Raising a lower bound with T1 and T2 operators, a few at a time: 4 electrons in 5 orbitals of the pentadienyl cation

The pentadienyl cation (C₅H₇⁺, SMILES C=C[CH+]C=C, with its heavy atoms numbered from the left). Bond lengths in Å: C1–C2 1.36; C2–C3, C3–C4 1.40. We keep 4 electrons in 5 localized RHF/6-31G* orbitals, and freeze the other 32. Filled in the mean field: 1 = σ(C2–C3), 2 = π(C1–C2–C3). Empty: 3 = π*(C1–C2), 4 = π*(C2–C3–C4), 5 = σ*(C2–C3).

Let a_p and b_p remove an up and a down electron from orbital p, and E_pq = a_p†a_q + b_p†b_q. Then H = Σ h_pq E_pq + ½ Σ (pq|rs) (E_pq E_rs − δ_qr E_ps) is defined by these rounded integrals, with h_pq = h_qp and (pq|rs) = (qp|rs) = (rs|pq). Any others are set to zero. That can drop small repulsion integrals. With that and the rounding, this H is only a model of the active space. Energies are in millihartree.
h11 = −2634, h22 = −1846, h33 = −1410, h44 = −1519, h55 = −1457, h15 = −86, h23 = 228, h24 = −15, h34 = 18
(11|11) = 758, (11|22) = 428, (11|33) = 358, (11|44) = 484, (11|55) = 679, (22|22) = 418, (22|33) = 417, (22|44) = 330, (22|55) = 426, (33|33) = 504, (33|44) = 269, (33|55) = 367, (44|44) = 505, (44|55) = 482, (55|55) = 667
(12|12) = 36, (13|13) = 18, (14|14) = 26, (15|15) = 150, (23|23) = 111, (24|24) = 60, (25|25) = 18, (34|34) = 20, (35|35) = 14, (45|45) = 33
(11|15) = −6, (11|23) = −110, (11|24) = −23, (11|34) = −33, (22|15) = 52, (22|23) = −31, (22|24) = 47, (22|34) = −32, (33|15) = 66, (33|23) = 47, (33|24) = 67, (33|34) = −18, (44|15) = −76, (44|23) = −63, (44|24) = −68, (44|34) = −5, (55|15) = 8, (55|23) = −107, (55|24) = −10, (55|34) = −41
(12|13) = −24, (12|14) = −14, (12|25) = 11, (12|35) = −16, (12|45) = 27, (13|14) = 4, (13|25) = −12, (13|35) = 14, (13|45) = −16, (14|25) = 13, (14|35) = −5, (14|45) = −23, (15|23) = −27, (15|24) = 69, (15|34) = −31, (23|24) = −4, (23|34) = 35, (24|34) = −22, (25|35) = −14, (35|45) = −8

E₀ is the lowest energy of this finite-basis H for 4 electrons with total spin 0. ⟨H⟩ is linear in the moments γ_pq = ⟨E_pq⟩ and Γ(pq|rs) = ⟨E_pq E_rs⟩ − δ_qr γ_ps, the spin-free one- and two-electron reduced density matrices (RDMs). As H is real, we can take the state to be real, with γ_pq = γ_qp and Γ(pq|rs) = Γ(rs|pq) = Γ(qp|sr). Minimizing ⟨H⟩ over all values of the moments that meet a chosen set of necessary conditions is a semidefinite program, and gives a lower bound (the variational 2-RDM method, or bootstrap).

Our operators are the excitations E_pq, the triplet excitations M_pq = √6 b_p†a_q, the singlet pairs S_pq = b_q a_p + b_p a_q, the triplet pairs T_pq = √6 a_q a_p, the hole pairs S† and T†, and c_p = √2 a_p and c†. The square roots only clear fractions. Averaging a state over all directions of its spin leaves γ and Γ unchanged, so we always do so, for trial states too. Then γ and Γ determine the averages of our operators' products, through ⟨a_p†a_q⟩ = γ_pq/2, ⟨a_p†b_r†b_s a_q⟩ = [2Γ(pq|rs) + Γ(ps|rq)]/6 and ⟨a_p†a_r†a_s a_q⟩ = [Γ(pq|rs) − Γ(ps|rq)]/6, and the same with a and b exchanged.

The N-representability conditions that we impose are:
- Sum rules, two for the number of electrons and one for the total spin: Σ γ_pp = 4, Σ_r Γ(pq|rr) = 3γ_pq and Σ_r Γ(pr|rq) = 0.
- The square O†O has ⟨O†O⟩ ≥ 0 for every real combination O of the operators in a chosen basis, so that their moment matrix ⟨A†B⟩ is positive semidefinite. It has a block for each type of operator, and the constant 1 counts as type E. Complete blocks give the P (S, T), Q (S†, T†) and G (E, M) conditions.

For a cubic operator O, the three-body terms cancel in the anticommutator {O†, O} = O†O + OO†, which we take as its square. So ⟨{O†, O}⟩ ≥ 0 is one more condition on the same moments (Erdahl). Cubic operators in the basis get blocks of their own, with entries ⟨{A†, B}⟩. The blocks Ec and Ma hold the products E_pq c_r (spin 1/2) and M_pq a_r (spin 3/2), and if complete they give the T2 condition. Sc and Ta hold S_pq c_r (spin 1/2) and T_pq a_r (spin 3/2), and give T1. Not all are independent, as S_pq c_r + S_qr c_p + S_rp c_q = 0. As in the T2′ condition, block Ec can also take linear operators L′ and L″, through ⟨(O + L′)†(O + L′) + (O + L″)(O + L″)†⟩ ≥ 0. We still write this as ⟨{O†, O}⟩, counting L′ and L″ among O's terms and marking them, as in c1′ and c1″.

This H is small enough to diagonalize, so we do that first. To make a trial state, we take the main kets of the exact lowest state, and optimize and round their amplitudes. This trial state, which we don't normalize, gives an upper bound. In its kets, pq creates the singlet pair a_p†b_q† + a_q†b_p†, and pp creates a_p†b_p†.
ψ = 1000|11 22⟩ − 155|11 33⟩ − 62|22 55⟩ − 58|11 44⟩ − 29|15 24⟩ − 23|11 34⟩ + 19|11 23⟩ − 16|11 24⟩ − 16|22 44⟩ + 11|12 45⟩ − 10|12 35⟩ + 10|33 55⟩ − 8|11 55⟩ − 8|15 44⟩ − 6|15 34⟩ − 6|22 33⟩ + 5|44 55⟩ + 3|15 23⟩ + 3|33 44⟩ + 2|15 22⟩ + 2|15 33⟩ − 2|23 55⟩
Its energy is U ≈ −6184.428, and its correlation energy, counted from its first ket, is 40. The orbitals hold 1.99, 1.94, 0.05, 0.01 and 0.01 electrons. By the gap we mean U minus the lower bound, and by a gain or loss a rise or fall of the lower bound. We also use E₀ to judge our progress and decide when to stop.

We start with every linear and quadratic operator in the basis. The bound is then −6185.743.

At each step we look for single operators or small groups that would rule out the current minimizer, and shortlist them, mainly by cheap estimates that use ψ. We try each candidate by solving again, and keep the one that raises the bound most per operator. Those that we show or work through are picked afterwards: the winner, and a sample that favours large gains and violations. Choices are made before rounding, and ties or very near ties are broken arbitrarily. Gains, losses and computed bounds follow from the rounded gaps, so a very small gain or loss shows as zero. Moments, matrix entries, weights and other diagnostics are each rounded from unrounded values, so they can disagree in the last digits, or show as zero when small. Numbers are computed in floating point unless they are called proved. Proved bounds are rounded outwards, and the windows between them come from the printed numbers, as do percentages. By the minimizer we mean the optimal moments, taken near their analytic centre if they aren't unique.

The dual solution is a certificate: it writes ⟨H⟩ as the bound plus nonnegative terms, such as weighted squares. A term's slack is its value in ψ, so the slacks add up to the gap and show where the bound, or ψ, falls short. In a tight certificate, an operator's square can therefore have a large weight only if the operator nearly annihilates ψ. A certificate's split into squares isn't unique, so squares that we quote in different places can come from different splits.

Step 1. The gap is 1.315. We try 22 candidates, and show 5.
Slack in each block or other part of the certificate, leaving out any that rounds to zero: E 0.62, M 0.22, S 0.11, S† 0.14, T 0.23.
Terms with most slack, taking at most one from each block: the square of E12 + 0.84 E54 + 0.59 E25 − 0.35 E13 + … with weight 83 has 0.20; the square of S11† + 0.23 S22† − 0.18 S23† − 0.07 S24† + … with weight 69 has 0.13.
The off-diagonal moments that lower the minimizer's energy most, relative to ψ, are Γ(15|15) = −0.128 (−0.123 in ψ; coefficient 150 in ⟨H⟩, counting every term with this moment), Γ(11|23) = 0.0672 (0.0641 in ψ; coefficient −220 in ⟨H⟩) and Γ(13|25) = 0.033 (0.013 in ψ; coefficient −24 in ⟨H⟩).
Gains from some candidates: M21a5 → 0.028; M21a5 and M54a5 → 0.089; S14c5 → 0.004; S14c5 and S45c1 → 0.046; S15c4 and S45c1 → 0.046.
A larger group can help where its members can't. So when progress is slow, we may also add many of a block's operators at once, and repeatedly drop those that the certificate needs least. Of the groups along the way that are small enough for one step (never over 14) and keep over 15% of the gain that the pruning starts with, we take the one that gains most per operator. Blocks that are hardly violated or lack fewer than four operators are left out. A dash means that the operators added gain too little to be worth pruning, or that pruning left no such group. In block Ec the pruning starts from only 64 of the missing operators.
block | lowest eigenvalue if complete | missing operators | gain from all | group left by pruning | its gain | per operator
Ec | −0.0091 | 135 | 1.257 | E11c4, E14c1, E22c4, E25c1, E33c4, c4″ | 0.151 | 0.025
Ma | −0.0093 | 50 | 1.111 | M13a5, M14a5, M21a5, M23a4, M31a5, M32a3, M32a4, M41a5, M51a3 | 0.388 | 0.043
Sc | −0.012 | 50 | 0.959 | S11c2, S11c3, S11c4, S12c5, S14c5, S22c3, S22c4, S23c4, S25c1, S33c4, S35c1, S44c3, S45c1 | 0.503 | 0.039
We keep M21a5 and M54a5.

If a square averages to −v at the minimizer, forcing it up to zero should raise the bound by about kv²/2, where k is its stiffness. A new operator often gains more than that, since it allows other squares too. One extra solve gives the stiffness of every square: 1/k = gᵀ(∇²Φ)⁻¹g, where g is the gradient of that average with respect to the independent moments, and Φ = −μ Σ log det is the interior-point solver's barrier, summed over the blocks and scalar inequalities, at the central path's point with μ = gap/200.

Step 2. The gap is 1.226. We try 25 candidates, and show 9.
For A = M21a5, B = M54a5 and C = M43a4,
⟨{A†, A}⟩ = 3γ22 − 2Γ(11|22) + Γ(11|55) − Γ(12|21) − Γ(15|51) − 2Γ(22|55) − Γ(25|52) = 0.00218
⟨{A†, B}⟩ = −Γ(12|54) − 2Γ(14|52) = 0.00466, ⟨{B†, B}⟩ = 3γ55 − Γ(44|55) − 2Γ(45|54) − 3Γ(55|55) = 0.0100
⟨{A†, C}⟩ = 0, ⟨{B†, C}⟩ = Γ(34|55) + 2Γ(35|54) = −0.0064, ⟨{C†, C}⟩ = 3γ44 − Γ(33|44) − 2Γ(34|43) − 3Γ(44|44) = 0.016
So O = A − 0.6B − 0.2C has ⟨{O†, O}⟩ = −0.00071, against 0.0015 in ψ.
Adding M43a4 would give the enlarged matrix the lowest eigenvalue −0.00052, whose eigenvector's square has stiffness 180000, which suggests a gain of 0.024. It gains 0.020.
Other candidates:
add | lowest eigenvector of the enlarged matrix | eigenvalue −v | eigenvector's square in ψ | k | kv²/2 | gain
M11a2 | 0.9 M21a5 − 0.4 M54a5 + 0.2 M11a2 | −0.00028 | 0.00084 | 47000 | 0.002 | 0.004
M11a3 | 0.9 M21a5 − 0.4 M54a5 − 0.08 M11a3 | −0.00010 | 0.0010 | 200000 | 0.001 | 0.003
M11a3, M53a5 | 0.6 M21a5 − 0.5 M54a5 + 0.5 M53a5 − 0.4 M11a3 | −0.0015 | 0.0011 | 80000 | 0.090 | 0.112
M22a3, M43a4 | 0.6 M21a5 − 0.5 M54a5 − 0.5 M43a4 + 0.4 M22a3 | −0.0016 | 0.0011 | 73000 | 0.093 | 0.114
M22a4 | 0.7 M21a5 − 0.5 M54a5 − 0.4 M22a4 | −0.00061 | 0.0015 | 56000 | 0.010 | 0.024
M31a5 | 0.7 M21a5 + 0.7 M31a5 − 0.2 M54a5 | −0.00093 | 0.0010 | 26000 | 0.011 | 0.029
M52a5 | 0.9 M21a5 − 0.4 M54a5 + 0.06 M52a5 | −0.000070 | 0.00074 | 180000 | <0.001 | 0.001
S14c5, S35c1, S45c1 | 0.8 S14c5 − 0.4 S35c1 − 0.4 S45c1 | −0.0028 | 0.00067 | 18000 | 0.071 | 0.114
We keep M22a3 and M43a4.

Step 3. The gap is 1.112. We try 27 candidates, and show 7.
The minimizer has Γ(25|52) = −0.0133 (−0.0122 in ψ; coefficient 18 in ⟨H⟩) and Γ(33|55) = 0.0031 (0.0011 in ψ). For A = E52c3,
⟨{A†, A}⟩ = 2γ55 + Γ(22|33) + 2Γ(25|52) − Γ(33|55) = −0.00053
So O = A has ⟨{O†, O}⟩ = −0.00053, against 0.0030 in ψ.
Adding E52c3 would give eigenvalue −0.00053 and stiffness 22000, so we expect 0.003. It gains 0.004.
Other candidates:
add | eigenvector | −v | in ψ | k | kv²/2 | gain
M11a4 | 0.8 M54a5 − 0.4 M11a4 + 0.4 M43a4 − 0.3 M22a3 + … | −0.0017 | 0.00058 | 70000 | 0.10 | 0.130
M11a5, M21a3, M21a4 | M11a5 − 0.2 M21a4 + 0.1 M21a3 | −0.0026 | 0.00034 | 24000 | 0.081 | 0.089
M12a5 | 0.7 M21a5 + 0.4 M22a3 − 0.4 M43a4 + 0.07 M12a5 + … | −0.00066 | 0.00061 | 140000 | 0.030 | 0.051
M22a4 | 0.6 M22a4 + 0.6 M54a5 − 0.3 M22a3 − 0.3 M21a5 + … | −0.0023 | 0.0018 | 17000 | 0.045 | 0.085
M41a5 | 0.6 M21a5 + 0.5 M41a5 − 0.4 M54a5 − 0.3 M43a4 + … | −0.00061 | 0.0010 | 25000 | 0.005 | 0.012
S11c3, S12c5, S25c1 | S25c1 − 0.3 S12c5 + 0.07 S11c3 | −0.0035 | 0.00041 | 12000 | 0.074 | 0.074
We keep M11a4, which takes two electrons from σ(C2–C3) and π*(C2–C3–C4) and puts one into σ(C2–C3). The new certificate has M11a4 in the square of M54a5 − 0.81 M21a5 + 0.65 M43a4 − 0.38 M11a4 + …, with weight 67.

Step 4. The gap is 0.982. We try 23 candidates, and show 8.
Slack by part: E 0.50, M 0.10, S 0.08, S† 0.08, T 0.13, Ma 0.09.
For A = M11a2, B = M51a4, C = M32a3 and D = M54a5,
⟨{A†, A}⟩ = 3γ11 − 3Γ(11|11) − Γ(11|22) − 2Γ(12|21) = 0.0078
⟨{A†, B}⟩ = −Γ(12|45) − 2Γ(15|42) = −0.0203, ⟨{B†, B}⟩ = 3γ55 + Γ(11|44) − 2Γ(11|55) − Γ(14|41) − Γ(15|51) − 2Γ(44|55) − Γ(45|54) = 0.0498
⟨{A†, C}⟩ = Γ(11|33) + 2Γ(13|31) = −0.0016, ⟨{B†, C}⟩ = 0, ⟨{C†, C}⟩ = 3γ33 − Γ(22|33) − 2Γ(23|32) − 3Γ(33|33) = 0.004
⟨{A†, D}⟩ = 0, ⟨{B†, D}⟩ = Γ(14|45) − Γ(15|44) + 3Γ(15|55) = −0.0084, ⟨{C†, D}⟩ = 0, ⟨{D†, D}⟩ = 3γ55 − Γ(44|55) − 2Γ(45|54) − 3Γ(55|55) = 0.011
So O = A + 0.4B + 0.3C + 0.3D has ⟨{O†, O}⟩ = −0.0021, against 0.0022 in ψ.
Adding M11a2, M32a3 and M51a4 would give eigenvalue −0.0024 and stiffness 9000, so we expect 0.026. They gain 0.071, and separately they gain 0.000, 0.007 and 0.017.
Other candidates:
add | eigenvector | −v | in ψ | k | kv²/2 | gain
M11a2, M31a5, M51a4 | 0.7 M11a2 + 0.5 M31a5 + 0.3 M51a4 + 0.2 M54a5 + … | −0.0023 | 0.00085 | 16000 | 0.042 | 0.093
M11a2, M51a4 | 0.8 M11a2 + 0.4 M51a4 + 0.3 M54a5 − 0.3 M22a3 + … | −0.0019 | 0.0012 | 16000 | 0.029 | 0.061
M11a3 | 0.7 M54a5 − 0.4 M22a3 + 0.4 M43a4 − 0.1 M11a3 + … | −0.00024 | 0.00029 | 720000 | 0.021 | 0.026
M11a5, M21a3, M21a4 | M11a5 − 0.2 M21a4 + 0.1 M21a3 | −0.0017 | 0.00042 | 21000 | 0.030 | 0.036
M12a5 | 0.8 M21a5 + 0.4 M22a3 − 0.4 M43a4 + 0.09 M12a5 + … | −0.00089 | 0.00062 | 88000 | 0.035 | 0.080
M22a4 | 0.5 M21a5 − 0.5 M54a5 − 0.4 M22a4 + 0.4 M22a3 + … | −0.00036 | 0.0011 | 37000 | 0.002 | 0.006
M31a5 | 0.7 M31a5 + 0.7 M21a5 − 0.08 M11a4 − 0.07 M43a4 + … | −0.0013 | 0.0011 | 24000 | 0.020 | 0.023
We keep M12a5, which takes two electrons from π(C1–C2–C3) and σ*(C2–C3) and puts one into σ(C2–C3).

Step 5. The gap is 0.902. We try 23 candidates, and show 7.
Terms with most slack: the square of E15 + 0.37 E24 − 0.17 E23 − 0.17 + … with weight 468 has 0.15; the square of T14 + 0.95 T25 + 0.44 T45 + 0.26 T35 + … with weight 27 has 0.08.
The minimizer has Γ(22|55) = 0.0187 (0.0203 in ψ) and Γ(11|55) = 0.0049 (0.0060 in ψ). For A = S25c1,
⟨{A†, A}⟩ = 4 − 2γ11 − 2γ22 − 2γ55 + Γ(11|22) + Γ(11|55) + 2Γ(22|55) + 2Γ(25|52) = −0.0009
So O = A has ⟨{O†, O}⟩ = −0.00090, against 0.0017 in ψ.
Adding S25c1 would give eigenvalue −0.00085 and stiffness 14000, so we expect 0.005. It gains 0.005.
Other candidates:
add | eigenvector | −v | in ψ | k | kv²/2 | gain
M11a3 | 0.7 M54a5 − 0.4 M22a3 − 0.4 M11a4 − 0.1 M11a3 + … | −0.00023 | 0.00029 | 690000 | 0.018 | 0.027
M31a5 | 0.8 M31a5 + 0.6 M21a5 + 0.2 M22a3 − 0.1 M43a4 + … | −0.0020 | 0.0014 | 23000 | 0.046 | 0.053
M51a4 | 0.6 M54a5 − 0.5 M21a5 + 0.4 M43a4 + 0.04 M51a4 + … | −0.000062 | 0.00036 | 1900000 | 0.004 | 0.008
S11c3, S12c5, S25c1 | S25c1 − 0.3 S12c5 + 0.08 S11c3 | −0.0029 | 0.00049 | 12000 | 0.050 | 0.048
S11c4, S14c5, S25c1 | 0.9 S25c1 + 0.4 S14c5 + 0.1 S11c4 | −0.0027 | 0.00033 | 15000 | 0.055 | 0.050
S11c4, S25c1 | S25c1 + 0.1 S11c4 | −0.0020 | 0.00050 | 14000 | 0.028 | 0.027
We keep M31a5, which takes two electrons from σ(C2–C3) and σ*(C2–C3) and puts one into π*(C1–C2). Since M31a5 takes an electron from the nearly empty σ*(C2–C3), and its adjoint puts an electron into the nearly full σ(C2–C3), both nearly annihilate ψ, and its square averages to only 0.0013 there. The new certificate has M31a5 in the square of M31a5 + 0.86 M21a5 + 0.44 M22a3 − 0.4 M43a4 + …, with weight 27, and its cross terms with M31a5 supply −91 of the coefficient −220 of Γ(11|23) in ⟨H⟩.

Step 6. The gap is 0.849. We try 25 candidates, and show 6.
Gains from some candidates: M11a3 → 0.034; M22a4 → 0.018; M41a5 → 0.025; M51a3 → 0.008; M53a5 → 0.034; S11c4 and S25c1 → 0.023.
We again add many operators at once and prune them. In block Ec the pruning starts from only 64 of the missing operators.
block | lowest eigenvalue if complete | missing operators | gain from all | group left by pruning | its gain | per operator
Ec | −0.0072 | 135 | 0.791 | E11c1, E11c5, E21c2, E21c4, E22c1, E31c3, E32c5, E33c1, E35c2, E42c5, E45c2, E51c5, E55c1, c1′ | 0.177 | 0.013
Ma | −0.0067 | 43 | 0.645 | M13a5, M14a5, M23a4, M32a3, M32a4, M41a5, M42a3, M42a4, M51a2, M51a3, M51a4 | 0.414 | 0.038
Sc | −0.0076 | 50 | 0.506 | S11c2, S11c3, S11c4, S12c5, S22c3, S22c4, S23c4, S25c1, S33c2, S33c4, S34c2, S44c2, S44c3 | 0.242 | 0.019
We keep M13a5, M14a5, M23a4, M32a3, M32a4, M41a5, M42a3, M42a4, M51a2, M51a3 and M51a4.

Step 7. The gap is 0.435. We try 9 candidates, and show 6.
(a) The minimizer has Γ(13|52) = 0.0003 (−0.0002 in ψ; coefficient −24 in ⟨H⟩) and Γ(33|55) = 0.0017 (0.0011 in ψ). For A = M11a2, B = M31a5, C = M51a4 and D = M11a4,
⟨{A†, A}⟩ = 3γ11 − 3Γ(11|11) − Γ(11|22) − 2Γ(12|21) = 0.0112
⟨{A†, B}⟩ = −Γ(12|53) − 2Γ(13|52) = −0.0018, ⟨{B†, B}⟩ = 3γ33 − 2Γ(11|33) + Γ(11|55) − Γ(13|31) − Γ(15|51) − 2Γ(33|55) − Γ(35|53) = 0.0015
⟨{A†, C}⟩ = −Γ(12|45) − 2Γ(15|42) = −0.0203, ⟨{B†, C}⟩ = −3Γ(35|45) = −0.0022, ⟨{C†, C}⟩ = 3γ55 + Γ(11|44) − 2Γ(11|55) − Γ(14|41) − Γ(15|51) − 2Γ(44|55) − Γ(45|54) = 0.0470
⟨{A†, D}⟩ = −Γ(11|24) − 2Γ(12|41) = −0.0009, ⟨{B†, D}⟩ = −2Γ(13|54) − Γ(14|53) = 0.0002, ⟨{C†, D}⟩ = 3γ15 − 3Γ(11|15) − Γ(14|45) − 2Γ(15|44) = −0.009, ⟨{D†, D}⟩ = 3γ11 − 3Γ(11|11) − Γ(11|44) − 2Γ(14|41) = 0.022
So O = A + B + 0.5C + 0.2D has ⟨{O†, O}⟩ = −0.0029, against 0.0019 in ψ.
Adding M11a2 would give eigenvalue −0.0022 and stiffness 16000, so we expect 0.039. It gains 0.069.
(b) The minimizer has Γ(33|55) = 0.0017 (0.0011 in ψ) and Γ(12|53) = 0.0011 (0.0006 in ψ; coefficient −32 in ⟨H⟩). For A = M31a5, B = M52a5 and C = M51a4,
⟨{A†, A}⟩ = 3γ33 − 2Γ(11|33) + Γ(11|55) − Γ(13|31) − Γ(15|51) − 2Γ(33|55) − Γ(35|53) = 0.00153
⟨{A†, B}⟩ = −2Γ(12|53) − Γ(13|52) = −0.00261, ⟨{B†, B}⟩ = 3γ55 − Γ(22|55) − 2Γ(25|52) − 3Γ(55|55) = 0.0218
⟨{A†, C}⟩ = −3Γ(35|45) = −0.0022, ⟨{B†, C}⟩ = Γ(12|45) − Γ(15|42) = −0.0267, ⟨{C†, C}⟩ = 3γ55 + Γ(11|44) − 2Γ(11|55) − Γ(14|41) − Γ(15|51) − 2Γ(44|55) − Γ(45|54) = 0.047
So O = A + 0.5B + 0.3C has ⟨{O†, O}⟩ = −0.00073, against 0.0015 in ψ.
Adding M52a5 would give eigenvalue −0.0021 and stiffness 15000, so we expect 0.033. It gains 0.069.
Gains from other candidates: M11a3 → 0.027; M22a4 → 0.012; M33a4 → 0.012; M53a5 → 0.027.
We keep M11a2, which takes two electrons from σ(C2–C3) and π(C1–C2–C3) and puts one into σ(C2–C3). The new certificate has M11a2 in the square of M11a2 + 0.6 M51a4 − 0.5 M32a3 − 0.18 M22a3 + …, with weight 50, and its cross terms with M11a2 supply −36 of the coefficient −48 of Γ(12|31) in ⟨H⟩.

Step 8. The gap is 0.366. We try 9 candidates, and show 5.
Terms with most slack: the square of E15 + 0.36 E24 − 0.16 E23 − 0.19 + … with weight 470 has 0.14; the square of M31a5 + 0.76 M11a2 + 0.7 M32a4 + 0.63 M42a4 + … with weight 37 has 0.05.
For A = M22a4, B = M11a4, C = M42a3 and D = M22a3,
⟨{A†, A}⟩ = 3γ22 − 3Γ(22|22) − Γ(22|44) − 2Γ(24|42) = 0.00472
⟨{A†, B}⟩ = −Γ(11|22) − 2Γ(12|21) = −0.00697, ⟨{B†, B}⟩ = 3γ11 − 3Γ(11|11) − Γ(11|44) − 2Γ(14|41) = 0.0218
⟨{A†, C}⟩ = −3Γ(24|34) = 0.00761, ⟨{B†, C}⟩ = 0, ⟨{C†, C}⟩ = 3γ44 + Γ(22|33) − 2Γ(22|44) − Γ(23|32) − Γ(24|42) − 2Γ(33|44) − Γ(34|43) = 0.0235
⟨{A†, D}⟩ = −Γ(22|34) − 2Γ(23|42) = 0.00503, ⟨{B†, D}⟩ = 0, ⟨{C†, D}⟩ = 3γ24 − 3Γ(22|24) − Γ(23|34) − 2Γ(24|33) = 0.0095, ⟨{D†, D}⟩ = 3γ22 − 3Γ(22|22) − Γ(22|33) − 2Γ(23|32) = 0.0166
So O = A + 0.3B − 0.3C − 0.15D has ⟨{O†, O}⟩ = −0.00023, against 0.00048 in ψ.
Adding M22a4 would give eigenvalue −0.00051 and stiffness 110000, so we expect 0.014. It gains 0.016.
Other candidates:
add | eigenvector | −v | in ψ | k | kv²/2 | gain
M11a3 | 0.5 M11a2 − 0.4 M54a5 − 0.4 M31a5 + 0.2 M11a3 + … | −0.00039 | 0.00033 | 280000 | 0.021 | 0.023
M21a2, M22a5, M51a5 | 0.9 M51a5 − 0.4 M21a2 − 0.1 M22a5 | −0.000091 | 0.00095 | 25000 | <0.001 | 0.000
M33a4 | 0.7 M33a4 − 0.4 M54a5 + 0.2 M32a3 − 0.2 M42a4 + … | −0.00034 | 0.000089 | 240000 | 0.014 | 0.016
M53a5 | 0.5 M54a5 − 0.4 M11a2 − 0.4 M11a4 − 0.2 M53a5 + … | −0.00045 | 0.00037 | 200000 | 0.020 | 0.023
We keep M11a3, which takes two electrons from σ(C2–C3) and π*(C1–C2) and puts one into σ(C2–C3).

Step 9. The gap is 0.343. We try 7 candidates, and show 3.
add | eigenvector | −v | in ψ | k | kv²/2 | gain
M11a5, M21a3, M21a4 | M11a5 − 0.2 M21a4 + 0.1 M21a3 | −0.000088 | 0.00018 | 44000 | <0.001 | 0.000
M22a4 | 0.8 M22a4 + 0.3 M11a4 − 0.3 M32a4 − 0.3 M42a3 + … | −0.00025 | 0.00019 | 180000 | 0.006 | 0.012
M33a4 | 0.8 M33a4 + 0.3 M32a4 + 0.3 M43a4 + 0.3 M42a3 + … | −0.00026 | 0.000040 | 280000 | 0.009 | 0.012
We keep M22a4, which takes two electrons from π(C1–C2–C3) and π*(C2–C3–C4) and puts one into π(C1–C2–C3). The new certificate has M22a4 in the square of M22a4 + 0.92 M11a4 − 0.78 M54a5 + 0.56 M42a4 + …, with weight 52.

Step 10. The gap is 0.331. We try 6 candidates, and show 2.
Slack by part: E 0.173, M 0.007, S 0.028, S† 0.032, Ma 0.091.
Gains from some candidates: M11a5, M21a3 and M21a4 → 0.007; M11a5, M21a3 and M22a5 → 0.001.
We again add many operators at once and prune them. In block Ec the pruning starts from only 64 of the missing operators.
block | lowest eigenvalue if complete | missing operators | gain from all | group left by pruning | its gain | per operator
Ec | −0.0021 | 135 | 0.274 | E15c3, E15c4, E22c3, E24c3, E32c3, E32c4, E33c2, E34c2, E42c3, E42c4, E51c2, E51c3, c3′, c4′ | 0.024 | 0.0017
Ma | −0.0016 | 29 | 0.127 | M11a5, M12a3, M21a2, M21a3, M21a4, M23a5, M24a5, M31a2, M31a4, M32a5, M41a2, M41a3, M42a5 | 0.077 | 0.0059
Sc | −0.0021 | 50 | 0.110 | S11c2, S11c3, S11c4, S12c5, S22c3, S33c4, S34c2, S35c1, S44c2, S44c3, S55c2, S55c4 | 0.032 | 0.0027
We keep M11a5, M12a3, M21a2, M21a3, M21a4, M23a5, M24a5, M31a2, M31a4, M32a5, M41a2, M41a3 and M42a5.

At step 9 we also tried adding many operators at once and pruning them, but got no better small group. With 34 operators added, the bound is −6184.682 and the gap is 0.254. We stop here to keep the program small.

To judge what completing one block would gain, we can add up kv²/2 over the negative eigenvectors that it would have at the last minimizer:
block | lowest eigenvalue | Σ kv²/2 | gain
Ec | −0.0015 | 0.16 | 0.197
Ma | −0.00091 | 0.030 | 0.050
Sc | −0.0015 | 0.039 | 0.048
Ta | 0.0001 | 0 | 0.000
Completing every cubic block would leave a gap of 0.056.

To see which of the first 9 choices still matter, we take each out of the final basis in turn:
operators | gain when added | loss if removed now
M21a5, M54a5 | 0.089 | 0.044
M22a3, M43a4 | 0.114 | 0.056
M11a4 | 0.130 | 0.010
M12a5 | 0.080 | 0.030
M31a5 | 0.053 | 0.065
M13a5, M14a5, M23a4, M32a3, M32a4, M41a5, M42a3, M42a4, M51a2, M51a3, M51a4 | 0.414 | 0.330
M11a2 | 0.069 | 0.035
M11a3 | 0.023 | 0.008
M22a4 | 0.012 | 0.013

A cheaper search takes the candidate with the highest score per operator at each step, without trying the others. Let −v be the lowest eigenvalue that the candidate's block would have at the minimizer, and s the average in ψ of that eigenvector's square. To offset the factors √6, we divide the violations in blocks Ma and Ta by 1.5 before comparing them. From the same start, each score picks up to 18 operators, and stops sooner if it finds no candidate that fits. These are its picks, and the gap after each:
By the violation v: M21a5 → 1.287; M54a5 → 1.226; S14c5, S35c1 and S45c1 → 1.112; S25c1 → 1.082; S11c4 → 1.058; S15c2, S23c4, S34c2 and S44c2 → 1.019; S11c2 and S11c3 → 0.927; S22c3 and S44c3 → 0.833; S22c4 and S33c4 → 0.704; S33c2 → 0.673.
By the relative violation v/(v + s): M21a5 → 1.287; M11a4 → 1.244; M12a5 → 1.223; M31a5 → 1.136; M41a5 → 1.102; M11a2 → 1.086; M52a5 → 1.030; M51a3 → 0.931; M14a5 → 0.889; M51a4 → 0.865; M54a5 → 0.852; M53a5 → 0.816; M11a3 → 0.629; M51a2 → 0.609; M32a4 → 0.583; M23a4 → 0.494; M42a4 → 0.462; M33a4 → 0.442.
By their product v²/(v + s): S11c4, S22c4, S33c4 and S44c3 → 1.268; S23c4 → 1.202; S14c5, S35c1 and S45c1 → 1.105; S25c1 → 1.032; S22c3 → 0.993; S11c3 and S34c2 → 0.870; S12c5 → 0.802; S44c1 and S55c1 → 0.781; S13c5 → 0.755; S11c5 and S24c1 → 0.733.
By the estimate kv²/2, capped at gap × v/(v + s): M21a5 and M54a5 → 1.226; S14c5, S25c1, S35c1 and S45c1 → 1.082; S11c4 → 1.058; M43a4 → 1.045; M22a3 → 0.992; M12a5 → 0.921; M11a4 → 0.848; M31a5 → 0.813; M23a4, M32a3 and M51a3 → 0.740; M13a5 → 0.709; M22a4 → 0.661; M32a4 → 0.639.
The search above, which also added many operators at once and pruned them, left 0.435 after 18 operators.

The sum-of-squares certificate for the conditions that we chose, rounded to rational numbers and verified in exact arithmetic, proves E₀ ≥ −6184.682. These are some of its main squares:
weight | operator | slack
100 | M41a5 + 0.47 M32a4 + 0.36 M11a4 + 0.35 M22a4 + … | 0.012
85 | M32a3 − 0.33 M11a2 − 0.3 M51a4 − 0.24 M22a4 + … | 0.008
76 | M21a2 − 0.48 M42a5 + 0.32 M31a4 + 0.26 M32a5 + … | 0.010
75 | M31a5 − 0.79 M42a3 + 0.44 M42a4 + 0.37 M32a4 + … | 0.012
30 | M54a5 − 0.83 M22a4 − 0.77 M11a4 + 0.62 M43a4 + … | 0.002
18 | M42a3 − 0.62 M11a2 − 0.55 M22a4 + 0.51 M21a5 + … | 0.003
Since M42a3 takes an electron from the nearly empty π*(C1–C2), and its adjoint takes an electron from the nearly empty π*(C2–C3–C4), both nearly annihilate ψ, and its square averages to only 0.022 there.

With the trial state, we have proved −6184.682 ≤ E₀ ≤ −6184.427, a window of 0.255, or 0.64% of ψ's correlation energy. Our earlier diagonalization gave E₀ ≈ −6184.454, so the lower bound is off by 0.228 and the upper by 0.027.